Si–D stretches of chloro(trifluoromethyl)silane, deuterated, with 4 quanta

In chloro(trifluoromethyl)silane (SMILES FC(F)(F)[SiH2]Cl), take 2 Si–D bonds that share their Si atom (with D in place of H), and no other motion. With Δrᵢ a bond's extension and Morse parameters a = 1.47 Å⁻¹, let xᵢ = aᵢΔrᵢ ∈ ℝ, pᵢ = −i∂/∂xᵢ and yᵢ = 1 − exp(−xᵢ). Masses, angles and B3LYP/def2-SVP force constants, rounded, give in cm⁻¹

H = 19.4(p₁² + p₂²) − p₁p₂ + 34800(y₁² + y₂²) + 440y₁y₂.

With eigenvalues E₀ ≤ E₁ ≤ … counted by multiplicity, enclose the cluster E₁₀ to E₁₄, in which the bonds share 4 quanta. All claims are about this model, not about experiment.

Bounds, including derived ones and the highest Ritz value, are rounded outwards (lower ones down, upper ones up), and the fraction paid for each cross term is rounded up. Percentages come from the printed numbers.

Uncoupled, the Morse levels are 1643.314(v + ½) − 19.4(v + ½)². In products of those states the cluster's diagonal energies are 7819.4 for |40⟩, |04⟩; 7936.6 for |31⟩, |13⟩; 7975.6 for |22⟩. Moving one quantum gives elements such as ⟨40|H|31⟩ = −29.1 and ⟨31|H|22⟩ = −35.7; for harmonic bonds 1 and 2 with a single quantum it would be −0.5·42.35 + 220/42.35 = −16.0, where 42.35 is √(34800/19.4). The eigenvalues of this block are the usual local-mode estimate, and are not bounds.

To count levels, pay for each cross term out of its two squares (2|ab| ≤ a² + b²). That leaves 0.974 of the pᵢ² terms and 0.993 of the yᵢ² terms, so H is at least a sum of Morse oscillators with levels 1616.124(v + ½) − 18.8956(v + ½)². It gives E₁₀ ≥ 7693.2, which is 117 too low. But it has just 15 states with at most 4 quanta, and the lowest of the others, |05⟩, proves E₁₅ ≥ 9120.4.

That is 1109 above the highest Ritz value in those 15 products, 8011.86, so Temple's inequality, with that Ritz vector's variance, gives E₁₄ ≥ 8007.16. For the other levels it would divide by spacings inside the cluster. Lehmann's method needs only the outer gap: if (H − λ)(H − 9120.4) is negative on a j-dimensional space, then E_(15−j) > λ. The table gives the distance between Lehmann's and Ritz's bounds before rounding (but with their floating-point margins), for three levels and for the widest in the cluster, which is also given relative to the cluster's spread of 200.

quanta in the basis | functions | E₀ | E₁₀ | E₁₄ | widest | widest/spread | time
≤ 4 | 15 | 7.9×10⁻⁶ | 2.5 | 4.7 | 4.7 | 2.4% | 20 ms
≤ 6 | 28 | 1.5×10⁻⁷ | 0.31 | 0.18 | 0.59 | 0.30% | 20 ms
≤ 8 | 45 | 1.3×10⁻⁷ | 0.0020 | 0.0022 | 0.0025 | 0.0013% | 30 ms
≤ 10 | 66 | 1.7×10⁻⁷ | 2.5×10⁻⁵ | 2.9×10⁻⁵ | 3.6×10⁻⁵ | 1.8×10⁻⁵% | 50 ms

The best enclosures are 1633.46635 ≤ E₀ ≤ 1633.46636 and the following. The last column is the Ritz state's weight on products with all quanta in one bond, uncertified.

level | enclosure | block's eigenvalue | which is | weight
E₁₀ | [7810.39283, 7810.39287] | 7811.382 | too high | 0.92
E₁₁ | [7811.65114, 7811.65118] | 7812.647 | too high | 0.95
E₁₂ | [7906.91857, 7906.91862] | 7907.98 | too high | 0.07
E₁₃ | [7943.35408, 7943.35412] | 7944.39 | too high | 0.05
E₁₄ | [8010.16060, 8010.16063] | 8011.148 | too high | 0.01

The same calculation encloses the lower clusters. The lowest 2 levels of a cluster span [30.845, 30.846] with 1 quantum, [17.144, 17.145] with 2, [6.0366, 6.0367] with 3 and [1.2582, 1.2584] with 4. So for these Si–D bonds the span provably shrinks from 1 to 4 quanta.

Gaps and ratios use the printed bounds unless stated. Intermediate decimals and uncertified values are each rounded from full precision.